Jaynes–Cummings–Hubbard model on the hexagonal close-packed lattice at filling 2

Each site of the infinite hexagonal close-packed lattice holds any number of photons a, and one two-level atom with lowering operator σ, so that n = a†a + σ†σ counts excitations. A site has 6 in-plane bonds and 6 interlayer bonds.
H = −Σ_in-plane K_ij − ¼ Σ_interlayer K_ij + Σ u_i, with K_ij = a_i†a_j + h.c. and u = 50σ†σ − 100(a†σ + σ†a).
Bound e, the lowest energy per site at mean density ⟨n⟩ = 2.

Bounds and percentage ranges are rounded outwards (lower ends down, upper ends up), and the tail's coefficients down. Gaps and other percentages come from the printed numbers.

Anderson's bound writes H as a sum of overlapping cluster Hamiltonians h, each at least its lowest level. A chemical potential handles the density: replacing u by v = u + 41n shifts e by 82. Each h conserves N = Σ n, so small N can be diagonalized (levels at or near the minimum are rounded down, to certified floors). For the tail of large N, h is bounded by a sum of one-site floors, since ±K_ij ≤ n_i + n_j, and a tangent to the lower polariton, 25 − √(625 + 10000n), gives u ≥ −26645/332 − (2000/83)n.
An in-plane bond has h = −K₁₂ + (2/15)(v₁ + v₂). For N = 0…7 the lowest levels are 0, −5.573, −10.252, −11.593, −12.1379, −12.102, −11.647, −10.874. For whole n the floor is 1.2538n − 10.701 ≥ 1.2n − 10.701 on each end, so h ≥ 1.2N − 21.402, which is at least −11.802 from N = 8 on.
An interlayer bond has 1/4 times the h of an in-plane bond.
So e ≥ −82 + 3 × (−12.1379) + 3 × (−3.0345) ≥ −127.518.

Trial states bound e from above. The best Gutzwiller product of one-site states that was found has probabilities P(0), P(1), … ≈ 0.005, 0.276, 0.477, 0.201, 0.037, 0.004, <0.001, … with |⟨a⟩| = 1.17 and |⟨σ⟩| = 0.41. From its unrounded amplitudes, on-site energy −115.5435 and hopping −10.2652 give e ≤ −125.808. Products of clusters of 2 sites, holding 1/6 of the in-plane bonds, give −125.819. Those of 3 sites, holding 1/3 of the in-plane bonds, give −125.832.

In the table, a cluster's bonds first have equal weights within a class, each with its share of its ends. Then each u, n and bond gets its own weight. The chemical potential is optimized for every entry. Sectors up to the listed N are certified one by one, on symmetric states, which hold the lowest level by Perron–Frobenius. A 4-clique is four mutually bonded sites. An asterisk means that the tail's floor is reached, so a higher N could do better. Gaps from the reweighted bounds to −125.832 are relative to T = 10.3, the size of the hopping energy in the cluster product.
clusters | sites | N ≤ | states in the largest sector | e ≥ (equal) | e ≥ (reweighted) | gap | seconds
bonds | 2, 2 | 18 | 37 | −127.517 | −127.517 | 16% | 0.1
pairs of adjacent bonds of one class | 3, 3 | 19 | 742 | −126.913 | −126.889 | 10% | 2
triangles | 3, 3, 3 | 13 | 352 | −126.874 | −126.874 | 10% | 0.8
4-cliques | 4 | 34 | 18671 | −126.603 | −126.599* | 7.4% | 10

For the 4-cliques, leaving the weights of n or of u unoptimized gives −126.602 or −126.603. With all weights free, also making equivalent sites agree on every P(n) up to n = 5 gives −126.586. Thus −126.586 ≤ e ≤ −125.832, and the Gutzwiller bound is too high by 0.23% to 7.6% of T.

With the hopping scaled by s, using reweighted triangles:
s | e ≥ | Gutzwiller e ≤
1/4 | −119.539 | −118.974
1/2 | −121.704 | −120.934
3/4 | −124.222 | −123.294
5/4 | −129.604 | −128.415
3/2 | −132.389 | −131.090
2 | −138.078 | −136.595
As e is concave in s, the true hopping energy at s = 1 is at least (−138.078 + 125.832)/1 = −12.246 and at most (−125.832 + 119.539)/0.75 < −8.390.